Three strictly correlated electrons in a dot of 11 squares

In the continuous plane, the density ρ is constant on unit squares, listed with their lowest corners: A (3,0) 0.1, B (3,1) 0.2, C (1,2) 0.6, D (2,2) 0.4, E (3,2) 0.2, F (0,3) 0.3, G (1,3) 0.4, H (2,3) 0.3, J (3,3) 0.2, K (4,3) 0.1, L (2,4) 0.2. Pairs at distance d repel with w = 1/√(d² + 1). V is the least mean repulsion of any plan, a joint distribution of the 3 positions with density ρ.

Bounds on V are rounded outwards (lower ones down, upper ones up), and the constant κ is rounded up. Gaps come from the printed numbers.

With ∫rρ = (6.8, 8.8) and ∫r²ρ = 47.00, the mean d² of a pair is at most (47.00 − 123.68/3) ≈ 5.77, which would need a fixed centre of mass. As w is falling and convex in d², V ≥ 1.152.

A plan on cell centres becomes a continuous one, with the same distances, when all particles slide together across their cells. This one gives V ≤ 1.382:
probability | cells | d² | repulsion, rounded
0.1 | ACH | 8, 10, 2 | 0.333 + 0.302 + 0.577 = 1.212
0.2 | BCH | 5, 5, 2 | 0.408 + 0.408 + 0.577 = 1.393
0.2 | CEG | 4, 1, 5 | 0.447 + 0.707 + 0.408 = 1.562
0.1 | CGJ | 1, 5, 4 | 0.707 + 0.408 + 0.447 = 1.562
0.1 | DFJ | 5, 2, 9 | 0.408 + 0.577 + 0.316 = 1.301
0.2 | DFL | 5, 4, 5 | 0.408 + 0.447 + 0.408 = 1.263
0.1 | DGK | 2, 5, 9 | 0.577 + 0.408 + 0.316 = 1.301

For a lower bound, take any plan and round each coordinate up or down at random, independently and without bias, to a mesh of spacing h. That adds a variance of h²/6 on average, so if w″ ≤ κ the repulsion rises by at most κh²/6 for each pair and axis, or κh² in all. Here w″ peaks at d² = 1.5, and κ = 0.203 suffices. Whatever the plan, each cell's weight goes equally to its corners, giving node occupations m. So for any potential u on the nodes, the rounded plan costs at least the mesh bound, Σmu + min(repulsion − Σu), minimized over all their configurations. For h = 1, with an optimal u rounded:
y = 0, x = 3, 4: m = 0.025, 0.025; u = 0.053, 0
y = 1, x = 3, 4: m = 0.075, 0.075; u = 0.237, 0.145
y = 2, x = 1, 2, 3, 4: m = 0.15, 0.25, 0.2, 0.1; u = 0.412, 0.58, 0.45, 0.257
y = 3, x = 0, 1, 2, 3, 4, 5: m = 0.075, 0.325, 0.425, 0.275, 0.125, 0.025; u = 0.238, 0.571, 0.79, 0.609, 0.311, 0.098
y = 4, x = 0, 1, 2, 3, 4, 5: m = 0.075, 0.175, 0.225, 0.175, 0.075, 0.025; u = 0.189, 0.407, 0.575, 0.445, 0.253, 0.078
y = 5, x = 2, 3: m = 0.05, 0.05; u = 0.266, 0.234
Rounded down, Σmu is 1.4390 and the minimum is −0.2028, with particles at (2, 2), (5, 3) and (2, 4).

Finer meshes, with upper bounds from sliding plans across cells of side h (the best of which stands for V in gap/V), give
h | nodes | mesh bound | κh², rounded up | V ≥ | V ≤ | gap/V | time
1 | 22 | 1.236 | 0.203 | 1.033 | 1.382 | 27% | 0.02 s
1/2 | 65 | 1.275 | 0.051 | 1.224 | 1.315 | 7.0% | 0.06 s
1/3 | 130 | 1.285 | 0.023 | 1.262 | 1.302 | 3.1% | 0.3 s
1/4 | 217 | 1.2886 | 0.0127 | 1.2759 | 1.2975 | 1.7% | 1 s
1/6 | 457 | 1.2910 | 0.0057 | 1.2853 | 1.2951 | 0.76% | 10 s

Averages over the finest plan (uncertified):
one electron in | the others' centre | nearest neighbour
A, around (3.5, 0.5) | (2.0, 3.2) | 2.8
B, around (3.5, 1.5) | (1.8, 3.3) | 2.2
C, around (1.5, 2.5) | (2.6, 3.2) | 1.6
D, around (2.5, 2.5) | (2.2, 3.4) | 1.6
E, around (3.5, 2.5) | (1.4, 3.1) | 1.9
F, around (0.5, 3.5) | (2.7, 2.8) | 1.9
G, around (1.5, 3.5) | (2.8, 2.6) | 1.5
H, around (2.5, 3.5) | (2.2, 2.2) | 1.6
J, around (3.5, 3.5) | (1.4, 3.0) | 1.9
K, around (4.5, 3.5) | (1.8, 2.9) | 2.5
L, around (2.5, 4.5) | (2.1, 2.5) | 2.0